Lower bounds from smaller clusters, for a biexciton with hole mass 3 and electron masses 1.5 and 1

Four point charges move in continuous three-dimensional space, with H = Σ pᵢ²/2mᵢ + Σᵢ<ⱼ qᵢqⱼ/rᵢⱼ and ħ = 1. Particles 1 to 4 have charges +1, +1, −1, −1 and masses 3, 3, 1.5, 1. E is the bottom of the spectrum, at zero total momentum, with identical particles symmetric in space. Labels such as 13 name groups of particles. Bound E by splitting H.

Bounds are rounded outwards (lower ones down, upper ones up), with the hydrogen molecules' inverse masses rounded down. Gaps, and percentages of them, come from the printed numbers.

If H is split into pieces, E is at least the sum of their ground energies. An attraction −g/r with kinetic energy νk²/2, where the momentum k is conjugate to the separation, has the ground energy −g²/(2ν). An isolated pair has ν = 1/mᵢ + 1/mⱼ:
attracting pairs | g | ν | energy alone
13, 23 | 1 | 1 | −0.5
14, 24 | 1 | 4/3 | −0.375

Drop the repulsions (12, 34) and divide each particle's kinetic energy equally among its attractions. Rounded down, the pairs get ν₁₃ = ν₂₃ = 0.5; ν₁₄ = ν₂₄ = 2/3, so E ≥ −½[2 × 1/0.5 + 2 × 1/(2/3)] = −3.5000. Better, particle 1 gives 0.75 to 13 and 0.25 to 14; 2 gives 0.75 to 23 and 0.25 to 24; 3 gives 0.5 to 13 and 0.5 to 23; 4 gives 0.5 to 14 and 0.5 to 24. Then ν₁₃ = ν₁₄ = ν₂₃ = ν₂₄ = 7/12, and E ≥ −½[4 × 1/(7/12)] ≥ −3.4286.

At zero total momentum p₁ can be eliminated, and any combination Σcₙpₙ with cⱼ − cᵢ = 1 (and c₁ = 0) is conjugate to the separation of i and j. A semidefinite program picks
k₁₃ = 0.52p₂ + p₃ + 0.337p₄, ν₁₃ = 0.755
k₁₄ = 0.381p₂ + 0.247p₃ + p₄, ν₁₄ = 0.883
k₂₃ = −0.52p₂ + 0.48p₃ − 0.183p₄, ν₂₃ = 0.755
k₂₄ = −0.381p₂ − 0.134p₃ + 0.619p₄, ν₂₄ = 0.883
To three decimals, Σνk² is 0.665p₂² + 0.999p₃² + 1.332p₄² + 0.665p₂·p₃ + 0.665p₂·p₄ + 0.666p₃·p₄, and twice the kinetic energy is 0.667p₂² + p₃² + 1.333p₄² + 0.667p₂·p₃ + 0.667p₂·p₄ + 0.667p₃·p₄. Unrounded, the latter minus the former is positive semidefinite. So E ≥ −½[2 × 1/0.755 + 2 × 1/0.883] ≥ −2.4571.

A triple can also keep part of a repulsion. Each takes a positive part of the kinetic form, which fixes its three ν (rounded here, with their shares of the isolated values; the rest of each is spent in triples that lack that pair). Its energy is at least inf (hφ)/φ for its Hamiltonian h and any φ > 0 (Barta). Here log φ is a polynomial of 255 terms in compactified distances, and Bernstein expansions verify the infimum. With optimized shares:
134 (and likewise 234): potential −0.42/r₁₃ − 0.5/r₁₄ + 0.5/r₃₄, with ν₁₃ = 0.3945 (39%), ν₁₄ = 0.5248 (39%), ν₃₄ = 0.1102 (6.6%). Its pair 14 alone would have −0.2382, and the triple is above −0.24009.
123: potential −0.58/r₁₃ − 0.58/r₂₃ + 0.61/r₁₂, with ν₁₃ = 0.5772 (58%), ν₂₃ = 0.5772 (58%), ν₁₂ = 0.0456 (6.8%). Its pair 13 alone would have −0.2914, and the triple is above −0.31809.
124: potential −0.5/r₁₄ − 0.5/r₂₄ + 0.39/r₁₂, with ν₁₄ = 0.7304 (55%), ν₂₄ = 0.7304 (55%), ν₁₂ = 0.0280 (4.2%). Its pair 14 alone would have −0.1711, and the triple is above −0.23606.
So E ≥ −2 × 0.24009 − 0.31809 − 0.23606 ≥ −1.0344.

Alternatively, keep all six forces. At each distance R of its nuclei, a hydrogen molecule's electrons lie above the clamped curve W(R), which includes 1/R and is bounded below separately. Let −ε(s) be the resulting lower bound on the nuclear motion sk²/2 + W, so that ε(0) = 1.1746. Let 3 and 4 play the molecule's electrons, with an inverse mass of at least a = 0.6666, and keep only the relative motion of 1 and 2, whose inverse masses, rounded down, add up to ν = 0.6666. Scaling gives s = ν/a ≥ 1, and E ≥ −ε/a = −1.0118/0.6666 ≥ −1.5179. Better, give a share θ of the whole potential to this molecule, with a = 0.6666, and the rest to a second, of opposite charges, in which 1 and 2 play the electrons, with inverse mass b = 0.3199. What is left lets the nuclei vibrate with s = (0.6666 − 2b)/a ≥ 0.04 and (1.6666 − 2a)/b ≥ 1. So E ≥ −1.1181θ²/a − 1.0118(1 − θ)²/b, whose maximum, near θ = 0.653, is at least −1.0961. The value ε = 1.0118 isn't set by the well, but is all that is proved about W beyond R = 170.

From above, 200 correlated Gaussians give E ≤ −0.9103, in ball arithmetic. Relative to that energy:
pieces | E ≥ | gap | seconds
pairs, equal shares | −3.5000 | 284% | –
pairs, tuned shares | −3.4286 | 277% | –
pairs, mixed momenta | −2.4571 | 170% | 0.03
triples | −1.0344 | 14% | 53
one hydrogen molecule | −1.5179 | 67% | –
two hydrogen molecules | −1.0961 | 20% | –
Thus −1.0344 ≤ E ≤ −0.9103, from the row for triples. Triples close 92% of the gap that pairs leave.

The rest is uncertified. The triples' own trial energies add up to −1.0289, so up to about 4.4% of their gap comes from bounding them, and the rest from the splitting. With the repulsions dropped, the best triples would give about −2.37. In the Gaussian state the repulsion is 0.418 (12) and 0.390 (34), or 52% of the pairs' gap of 1.5468. Each triple's mean in that state exceeds its bound. The last column is the loss, relative to |E|, of the best splitting without that triple and its copies.
triple | mean | excess, over all copies | loss without it
134 (×2) | −0.20317 | 0.07384 | 52%
123 | −0.29528 | 0.02281 | 32%
124 | −0.20871 | 0.02735 | 19%

The relaxations' optimal ⟨1/r⟩, beside the Gaussian state's:
pairs | coupling | pairs' optimum | triples' optimum | Gaussians
12 | +1 | dropped | 0.40 | 0.418
13, 23 | −1 | 1.32 | 0.76 | 0.730
14, 24 | −1 | 1.13 | 0.63 | 0.584
34 | +1 | dropped | 0.32 | 0.390